Casimir bounds for Mn₁₅ as a ring of 15 with third-neighbour bonds

All 15 sites are Mn³⁺ (s = 2). H = Σ J Sᵢ·Sⱼ over 30 bonds (model values, cm⁻¹):
J = 20 on 1–4, 1–13, 2–5, 2–14, 3–6, 3–15, 4–7, 5–8, 6–9, 7–10, 8–11, 9–12, 10–13, 11–14, 12–15
J = 6 on 1–2, 1–15, 2–3, 3–4, 4–5, 5–6, 6–7, 7–8, 8–9, 9–10, 10–11, 11–12, 12–13, 13–14, 14–15
Bound E₀, the lowest of its 3.1×10¹⁰ energies, by splitting H into solvable pieces.

Bounds, including those in the coupled state's steps, are rounded outwards (lower ones down, upper ones up). Gaps, the slack and its shares come from the printed numbers.

If H is a sum of pieces, E₀ is at least the sum of their lowest eigenvalues. S(A) sums the spins on the sites A, so S(A)² = Σ s(s+1) + 2Σ Sᵢ·Sⱼ. Two such spins of sizes a and b, coupled to c (written a ⊗ b → c), have S(A)·S(B) = [c(c+1) − a(a+1) − b(b+1)]/2. Images are under the 30 symmetries generated by (2 15)(3 14)(4 13)(5 12)(6 11)(7 10)(8 9) and (1 2 3 4 5 6 7 8 9 10 11 12 13 14 15).

Minimizing each bond, E₀ ≥ −15×6×2×(2 + 1) − 15×20×2×(2 + 1) = −2340. That would need S₁·S(2,4,13,15) = −4×6 = −24, below its minimum −18.

A star is a site with some of its neighbours. A linear program shares the couplings among stars:
  3 S₁·S(2,4,13) ≥ −3×2×(6 + 1) = −42 [30 images]
  4 S₁·S(4,13) ≥ −4×2×(4 + 1) = −40 [15 images]
Pairs in several pieces get their full J: 2×3 = 6 on 1–2; 2×4 + 4×3 = 20 on 1–4 (and pairs equivalent by symmetry). So E₀ ≥ −30×42 − 15×40 = −1860. Bicliques such as S(1,3)·S(2,4,15) gain nothing.

S(A)², S(B)² and S(A)·S(B) commute, so mixed pieces are solvable too, bonded or not:
  −0.3 S(1,4)·S(2,7,10,14) + 0.15 S(1,4)² + 0.1 S(2,7,10,14)² is least at 4 ⊗ 6 → 10: −0.3×24 + 0.15×20 + 0.1×42 = 0 [30 images]
  −0.15 S(1,4)·S(5,8,10,13) + 0.15 S(1,4)² + 0.025 S(5,8,10,13)² is least at 4 ⊗ 8 → 12: −0.15×32 + 0.15×20 + 0.025×72 = 0 [30 images]
  4 S₁·S(2,4,13,15) + 0.5 S(2,4,13,15)² is least at 2 ⊗ 8 → 6: 4×(−18) + 0.5×72 = −36 [15 images]
  −0.65 S(1,3)·S(2,5,14) − 0.4 S(1,3)² + 0.65 S(2,5,14)² is least at 4 ⊗ 2 → 6: −0.65×8 − 0.4×20 + 0.65×6 = −9.3 [15 images]
  −0.25 S(1,4)·S(7,8,10) + 0.2 S(1,4)² + 0.05 S(7,8,10)² is least at 3 ⊗ 6 → 9: −0.25×18 + 0.2×12 + 0.05×42 = 0 [30 images]
  3.8 S₁·S(4,13) + 0.95 S(4,13)² is least at 2 ⊗ 4 → 2: 3.8×(−10) + 0.95×20 = −19 [15 images]
  −0.1 S₁·S₈ ≥ −0.1×2×2 = −0.4 [15 images]
Pairs in several pieces get their full J: 2×4 + 2×0.1 − 2×0.15 − 2×0.3 − 2×0.65 = 6 on 1–2; 3×1 + 2×0.1 + 2×0.05 − 4×0.3 − 2×0.65 − 0.8 = 0 on 1–3; 2×4 + 2×3.8 + 2×1.3 + 2×0.4 + 4×0.3 + 4×0.2 + 2×0.1 + 4×0.05 − 2×0.15 − 2×0.25 − 2×0.3 = 20 on 1–4; 2×1 + 2×0.2 − 4×0.15 − 2×0.25 − 2×0.65 = 0 on 1–5; 2×0.2 + 4×0.05 − 2×0.3 = 0 on 1–6; 1.9 + 1.3 + 1 − 6×0.15 − 6×0.25 − 6×0.3 = 0 on 1–7; 4×0.2 + 2×0.05 − 0.1 − 2×0.15 − 2×0.25 = 0 on 1–8 (and pairs equivalent by symmetry). Subtract the squares' s(s+1) terms, 125.25×6 = 751.5. So E₀ ≥ −15×36 − 15×9.3 − 15×19 − 15×0.4 − 751.5 = −1722.

Any state's mean energy bounds E₀ from above. A collinear state with 2, 4, 6, 8, 10, 12, 14 down frustrates 1–13, 1–15, 2–14, 3–15 and gives −12×80 − 14×24 + 24 + 3×80 = −1032. In a coupled state Sᵢ acts as gᵢS(A) (projection theorem), with g = 1 at first. Joining A to B adds the energy K times the product S(A)·S(B), where K = Σ J gᵢgⱼ over the bonds between them:
  Align S(1,14) to 4: g = 1/2.
  Align S(5,7) to 4: g = 1/2.
  Align S(8,10,12) to 6: g = 1/3.
  Align S(11,13) to 4: g = 1/2.
  S₃ with S₁₅, 2 ⊗ 2 → 2: product (6 − 6 − 6)/2 = −3, K = 20, energy −60; g scales by 1/2 and 1/2.
  S(3,15) with S(5,7), 2 ⊗ 4 → 6: product (42 − 6 − 20)/2 = 8, K = 0, energy 0; g scales by (6 + 8)/42 = 1/3 and 2/3.
  S(1,14) with S₂, 4 ⊗ 2 → 2: product (6 − 20 − 6)/2 = −10, K = 6×(1/2) + 20×(1/2) = 13, energy −130; g scales by (20 − 10)/6 = 5/3 and −2/3.
  S(3,5,7,15) with S₄, 6 ⊗ 2 → 4: product (20 − 42 − 6)/2 = −14, K = 6×(1/6) + 6×(1/3) + 20×(1/3) = 29/3, energy −406/3; g scales by (42 − 14)/20 = 7/5 and −2/5.
  S(1,2,14) with S(11,13), 2 ⊗ 4 → 2: product (6 − 6 − 20)/2 = −10, K = 2×20×(1/2)×(5/6) + 6×(1/2)×(5/6) = 115/6, energy −575/3; g scales by (6 − 10)/6 = −2/3 and 5/3.
  S(3,4,5,7,15) with S₉, 4 ⊗ 2 → 6: product (42 − 20 − 6)/2 = 8, K = 0, energy 0; g scales by (20 + 8)/42 = 2/3 and 1/3.
  S(3,4,5,7,9,15) with S₆, 6 ⊗ 2 → 4: product (20 − 42 − 6)/2 = −14, K = 20×(7/45) + 2×6×(14/45) + 20×(1/3) = 608/45, energy −8512/45; g scales by (42 − 14)/20 = 7/5 and −2/5.
  S(1,2,11,13,14) with S(8,10,12), 2 ⊗ 6 → 4: product (20 − 6 − 42)/2 = −14, K = 2×20×(1/3)×(5/6) + 3×6×(1/3)×(5/6) = 145/9, energy −2030/9; g scales by (6 − 14)/20 = −2/5 and 7/5.
  S(1,2,8,10…14) with S(3…7,9,15), 4 ⊗ 4 → 0: product (0 − 20 − 20)/2 = −20, K > 15.491, energy < −309.8.
So E₀ ≤ −60 − 130 − 406/3 − 575/3 − 8512/45 − 2030/9 − 309.8 < −1241.5, with S = 0.

method | certified E₀ | relative gap to −1521.7
30 bonds | ≥ −2340.0 | 54%
+ 165 stars | ≥ −1860.0 | 22%
+ 45 bicliques | ≥ −1860.0 | 22%
150 pieces as above | ≥ −1722.0 | 13%
best mixed pieces found on pairs, ≤ 6 connected sites, stars or bicliques (0.2 s) | ≥ −1712.3 | 13%
SDP, ⟨O†O⟩ ≥ 0 for O linear in the spins (7 moments, <0.1 s) | ≥ −1984.5 | 30%
SDP, O quadratic (231 moments, 0.4 s) | ≥ −1549.4 | 1.8%
collinear | ≤ −1032.0 | 32%
coupled | ≤ −1241.5 | 18%
matrix-product state (80 multiplets kept, S = 0, 5 s) | ≤ −1521.7 | 0

Uncertified ⟨Sᵢ·Sⱼ⟩, averaged over images, in the matrix-product state (coupled state in brackets): −3.84 (−3.37) on 1–2, −3.92 (−3.13) on 1–4. The last split's slack, −1521.7 + 1722 = 200.3, divides among its pieces by how far their means in that state (from unrounded correlations) exceed their minima:
piece | mean | minimum | share with images
3.8 S₁·S(4,13) + 0.95 S(4,13)² | −16.07 | −19 | 22%
−0.3 S(1,4)·S(2,7,10,14) + 0.15 S(1,4)² + 0.1 S(2,7,10,14)² | 1.2 | 0 | 18%
−0.65 S(1,3)·S(2,5,14) − 0.4 S(1,3)² + 0.65 S(2,5,14)² | −6.9 | −9.3 | 18%
4 S₁·S(2,4,13,15) + 0.5 S(2,4,13,15)² | −33.97 | −36 | 15%
−0.25 S(1,4)·S(7,8,10) + 0.2 S(1,4)² + 0.05 S(7,8,10)² | 0.84 | 0 | 13%
−0.15 S(1,4)·S(5,8,10,13) + 0.15 S(1,4)² + 0.025 S(5,8,10,13)² | 0.73 | 0 | 11%
−0.1 S₁·S₈ | 0.04 | −0.4 | 3%